Moment bounds for a linear bridge between formally t₂g¹ and t₂g² ions

The cluster has eight orbitals and seven electrons, with model parameters in eV:
- ions A and B: orbitals xz, yz and xy at ε = −6, with xz and yz raised by 0.3; U = 8, J = 1
- ligand L: orbitals x and y at ε = −6; U = 4, J = 1.2
Each atom has Σ εᵢnᵢ + U Σ nᵢ↑nᵢ↓, plus Kanamori's (U − 5J/2)nᵢnⱼ − 2J Sᵢ·Sⱼ + J(c†ᵢ↑c†ᵢ↓cⱼ↓cⱼ↑ + h.c.) for each pair of its orbitals. The hopping −t Σσ (c†ᵢσ cⱼσ + h.c.) has t = 0.9 for A(xz)–L(x), A(yz)–L(y), B(xz)–L(x) and B(yz)–L(y).

E(S) is this finite model's lowest energy with total spin S, measured from −25.4 eV, the rounded minimum without hopping. Do high-degree operators on single atoms or bilinears between atoms give the better lower bound?

Bounds are rounded outwards (lower ones down, upper ones up). Gaps and percentages come from the printed numbers.

Writing n(s) for n electrons with spin s, the interacting atoms have these lowest energies at and near their fillings:
- A and B: 1(1/2) at −6; 2(0) at −4.825; 2(1) at −6.7; 3(1/2) at 0.556; 3(3/2) at −2.4
- L: 1(1/2) at −6; 2(0) at −9.2; 2(1) at −11.6; 3(1/2) at −12; 4(0) at −12

Without hopping, a lowest state has 2(1) on A, 3(1/2) on L and 2(1) on B, at −6.7 − 12 − 6.7. With it, numerical eigenvectors give E(1/2) ≤ −2.1046, E(3/2) ≤ −2.2350, E(5/2) ≤ −0.5473 and E(7/2) ≤ 4.5390. For certified lower bounds we minimize ⟨H⟩ over symmetric moments that make ⟨X†Y⟩ positive semidefinite for X and Y in one list for the whole cluster, in a state annihilated by Σnᵢ − 7, by the total Sᶻ − S and S⁺, and by operators that lead to an impossible sector. The list always has 1, c, c† and the bilinears within each atom.

One route adds the bilinears between atoms, which gives the D, Q and G conditions. The other makes each interacting atom's density matrix positive, and adds the spin-½ parts of its cubic operators c†cc and quintic ones c†c†ccc, with adjoints, in which just one orbital, a hopping one, appears an odd number of times. For example, with A's orbitals numbered in order, the commutator of c₁↑ with that atom's energy is −5.7c₁↑ + 8n₁↓c₁↑ + 5n₂↑c₁↑ + 6n₂↓c₁↑ − S⁻₂c₁↓ + c†₁↓c₂↓c₂↑ + 5n₃↑c₁↑ + 6n₃↓c₁↑ − S⁻₃c₁↓ + c†₁↓c₃↓c₃↑. Spin dressing adds Sᶻc↑ + S⁻c↓, with an ion's spin and another atom's hopping electron.

constraints | moments for each S | seconds | E(1/2) ≥ | E(3/2) ≥ | E(5/2) ≥ | gap/|E(3/2)|
atomic density matrices | 135, 135, 135 | 0.4 | −4.410 | −4.336 | −0.933 | 94%
those + cubic | 283, 283, 283 | 0.9 | −3.001 | −2.728 | −0.6429 | 22%
those + cubic + quintic | 1373, 1373, 1373 | 28 | −2.710 | −2.552 | −0.6174 | 14%
DQG | 208, 208, 208 | 1.2 | −2.533 | −2.437 | −0.5794 | 9.0%
DQG + atomic density matrices | 249, 249, 249 | 1.4 | −2.522 | −2.434 | −0.5775 | 8.9%
both routes | 1451, 1451, 1451 | 32 | −2.403 | −2.360 | −0.5759 | 5.6%
both + spin dressing | 1659, 1659, 1659 | 47 | −2.397 | −2.352 | −0.5718 | 5.2%

For the quartet, which hopping takes down to −2.24 eV, the atomic route leaves 1.6 times the gap that DQG does. The trial states put the doublet 130.4 meV above the quartet, but the best bracket on E(1/2) is 292.4 meV wide, so the table doesn't prove that order. These are some uncertified optimal moments for S = 3/2, each rounded on its own, where a hop is Σσ (c†c + h.c.).

mean of | first row | with cubic | DQG | last row | trial state, symmetrized
electrons in A(xz) | 0.560 | 0.451 | 0.443 | 0.451 | 0.433
electrons in A(xy) | 0.880 | 1.000 | 0.953 | 0.970 | 1.000
electrons in L(x) | 1.500 | 1.598 | 1.662 | 1.628 | 1.635
spin squared on A | 2.000 | 1.813 | 1.751 | 1.797 | 1.788
hop A(xz)–L(x) | 1.224 | 0.961 | 0.847 | 0.870 | 0.856
spin product of A and B | 0.298 | 0.541 | 0.653 | 0.678 | 0.724

Scaling every hopping changes the comparison as follows.

S | factor | E(S) ≤ | with cubic | gap | DQG | gap
1/2 | 0.25 | −0.2529 | −0.470 | 86% | −0.631 | 150%
1/2 | 0.5 | −0.7696 | −1.244 | 62% | −1.158 | 50%
1/2 | 2 | −5.4291 | −6.870 | 27% | −5.912 | 8.9%
1/2 | 4 | −13.4347 | −15.401 | 15% | −13.945 | 3.8%
3/2 | 0.25 | −0.2779 | −0.398 | 43% | −0.592 | 113%
3/2 | 0.5 | −0.8306 | −1.095 | 32% | −1.072 | 29%
3/2 | 2 | −5.6746 | −6.426 | 13% | −5.865 | 3.4%
3/2 | 4 | −13.8061 | −14.716 | 6.6% | −13.986 | 1.3%
5/2 | 0.25 | −0.0365 | −0.0406 | 11% | −0.0389 | 6.6%
5/2 | 0.5 | −0.1440 | −0.1629 | 13% | −0.1530 | 6.3%
5/2 | 2 | −1.8911 | −2.348 | 24% | −2.004 | 6.0%
5/2 | 4 | −6.6632 | −7.580 | 14% | −6.774 | 1.7%